Eight spin-polarized electrons on Haldane's sphere at 2l = 14 with Coulomb repulsion in the n = 2 level

N = 8 spin-polarized electrons share the 15 orbitals of one Landau level on a sphere, a finite shell with l = 7. That is the value 2l = 2 N − 2 of the composite-fermion liquid ν = 1/2 state. With n_m the number of pairs of angular momentum 2l − m (m odd), and Haldane's pseudopotentials V_m as coefficients,
H = 0.4908 n₁ + 0.4605 n₃ + 0.4023 n₅ + 0.33 n₇ + 0.2978 n₉ + 0.2807 n₁₁ + 0.2725 n₁₃.
These are the rounded values for 1/r (in units of e²/εℓ) in the n = 2 Landau level, with r the chord in magnetic lengths ℓ and radius √5. There is no neutralizing background. Bound the ground-state energy E.

Bounds are rounded outwards (lower ones down, upper ones up), and the certificate's constant down. Gaps come from the printed numbers.

The 7 numbers n_m ≥ 0 sum to 28. Spread evenly over the pair states they give 11.332, the mean energy of all 6,435 states. The occupations 111100000001111 of the L_z orbitals give E ≤ 11.047. An unrestricted determinant (0.1 s) gives E ≤ 11.036. The best vector in 289 occupation states (30 ms) gives E ≤ 10.975. Gaps to the best upper bound are given as shares of the 0.357 gained below that mean.

Minimizing ⟨H⟩ over mean n_m, under conditions that every state obeys, bounds E from below. The rank-k density multipole has the square G_k = 8 + 2 Σ R_k(m) n_m ≥ 0, where the 6j symbol in R_k(m) = 15(−1)^m{7 7 14−m; 7 7 k} makes it a polynomial in x = (14 − m)(15 − m)/112 − 1: R₁ = x, R₂ = (336 x² + 3 x − 112)/221. The seven holes form h_m = n_m − (1/15) w_m ≥ 0 pairs in a channel of w_m states, so n₁ ≥ 9/5, n₃ ≥ 23/15, n₅ ≥ 19/15 and so on.
With G₁ alone, the minimum 10.669 has n₁ = 80/9 and n₇ = 172/9, where R₁ ≈ 0.625, −0.500 and G₁ = 0. Dually, with rounded multipliers, every V_m ≥ 0.4014 + 0.1429 R₁, and Σ R_k n_m ≥ −4, so E ≥ 28·0.4014 − 4·0.1429 ≥ 10.667.
With G₁, …, G₄ alone, the minimum 10.731 has n₁ ≈ 11.23, n₇ ≈ 11.32 and n₁₃ ≈ 5.45, where R₄ ≈ −0.480, −0.274, 0.821 and G₁ = G₄ = 0. Dually, again with rounded multipliers, every V_m ≥ 0.4055 + 0.1450 R₁ + 0.0113 R₄, so E ≥ 28·0.4055 − 4·0.1563 ≥ 10.728.
With G₁, …, G₅ alone, the minimum 10.843 has n₁ ≈ 9.32, n₃ ≈ 3.57, n₇ ≈ 8.02, n₁₁ ≈ 5.83 and n₁₃ ≈ 1.27, where R₅ ≈ −0.424, 0.361, −0.150, 0.136, −0.732 and G₁ = G₃ = G₄ = G₅ = 0.
With G₁, …, G₈ alone, the minimum 10.847 has n₁ ≈ 9.23, n₃ ≈ 3.75, n₇ ≈ 7.32, n₉ ≈ 1.80, n₁₁ ≈ 3.73 and n₁₃ ≈ 2.17, where R₈ ≈ −0.057, −0.371, −0.261, 0.358, −0.425, 0.357 and G₁ = G₃ = G₄ = G₅ = G₈ = 0.
Each row gives the bound, and the multipole that its minimum violates most, both from unrounded n_m.
conditions | E ≥ | gap | worst multipole | time
G_k, k ≤ 1 | 10.669 | 86% | G₄ = −11 | <1 ms
G_k, k ≤ 2 | 10.669 | 86% | G₄ = −11 | <1 ms
G_k, k ≤ 3 | 10.669 | 86% | G₄ = −11 | <1 ms
G_k, k ≤ 4 | 10.731 | 68% | G₅ = −13 | <1 ms
G_k, k ≤ 5 | 10.843 | 37% | G₈ = −4.0 | <1 ms
G_k, k ≤ 6 | 10.843 | 37% | G₈ = −4.0 | <1 ms
G_k, k ≤ 8 | 10.847 | 36% | all ≥ 0 | 1 ms
all G_k, holes | 10.855 | 34% | all ≥ 0 | 3 ms
Onsager's choice, subtracting the potential's own multipole expansion, gives 10.140 (gap 234%).

A rounded certificate for the full linear program subtracts
0.0797 G₁ + 0.0039 G₃ + 0.0183 G₄ + 0.0097 G₅ + 0.001 G₈ + 0.0068 h₅
from H, leaving the constant −0.89219 and pair energies ≥ 0.41944. So E ≥ 28·0.41944 − 0.89219 ≥ 10.852. The best trial state's excess of 0.123 over that sits, by unrounded values, in G₄ (39%), G₅ (24%), h₅ (13%), G₃ (11%) and G₁ (7%), with the other 6% in smaller terms. The unrounded certificate, which isn't printed, proves the stronger 10.855.

For cubic O, O†O + OO† has no three-body part, so it constrains the n_m too. Its positivity for O = a†a†a† (T1: 17 blocks up to 3×3, 30 ms) gives 10.924 (gap 14%). Adding O = a†a†a (T2: 21 blocks up to 7×7, 70 ms) gives 10.936 (gap 11%). In all, 10.936 ≤ E ≤ 10.975, with the lower bound from the run with T2, whose own certificate isn't printed.

The mean n_m at each optimum, and the structure factor from all the unrounded n_m (uncertified):
m | x | spread evenly | linear program | + T1, T2 | best trial
1 | 0.63 | 7.20 | 9.53 | 7.64 | 7.32
3 | 0.18 | 6.13 | 2.89 | 4.14 | 4.64
5 | −0.20 | 5.07 | 1.27 | 3.18 | 3.65
7 | −0.50 | 4.00 | 6.17 | 6.18 | 5.21
9 | −0.73 | 2.93 | 1.60 | 2.55 | 3.04
11 | −0.89 | 1.87 | 5.09 | 3.31 | 2.95
13 | −0.98 | 0.80 | 1.45 | 1.00 | 1.19
G_k/8 for k = 1, …, 12, linear program: 0, 1.89, 0, 0, 0, 0.58, 0.67, 0, 1.28, 1.05, 0.29, 0.78.
+ T1, T2: 0.00, 1.15, 0.51, 0.18, 0.30, 0.67, 0.59, 0.26, 0.96, 0.83, 0.35, 0.52.
Best trial: 0.01, 1.08, 0.44, 0.32, 0.38, 0.62, 0.54, 0.40, 0.78, 0.73, 0.46, 0.51.

Adding ⟨H⟩ ≤ 10.975 and extremizing each quantity proves that every ground state has 6.18 ≤ ⟨n₁⟩ ≤ 7.98, 3.60 ≤ ⟨n₃⟩ ≤ 5.78, 4.01 ≤ ⟨G₂⟩ ≤ 11.14 and G₁ ≤ 0.526. As L(L + 1) = 56 G₁, its angular momentum is L ≤ 4, out of a possible 28.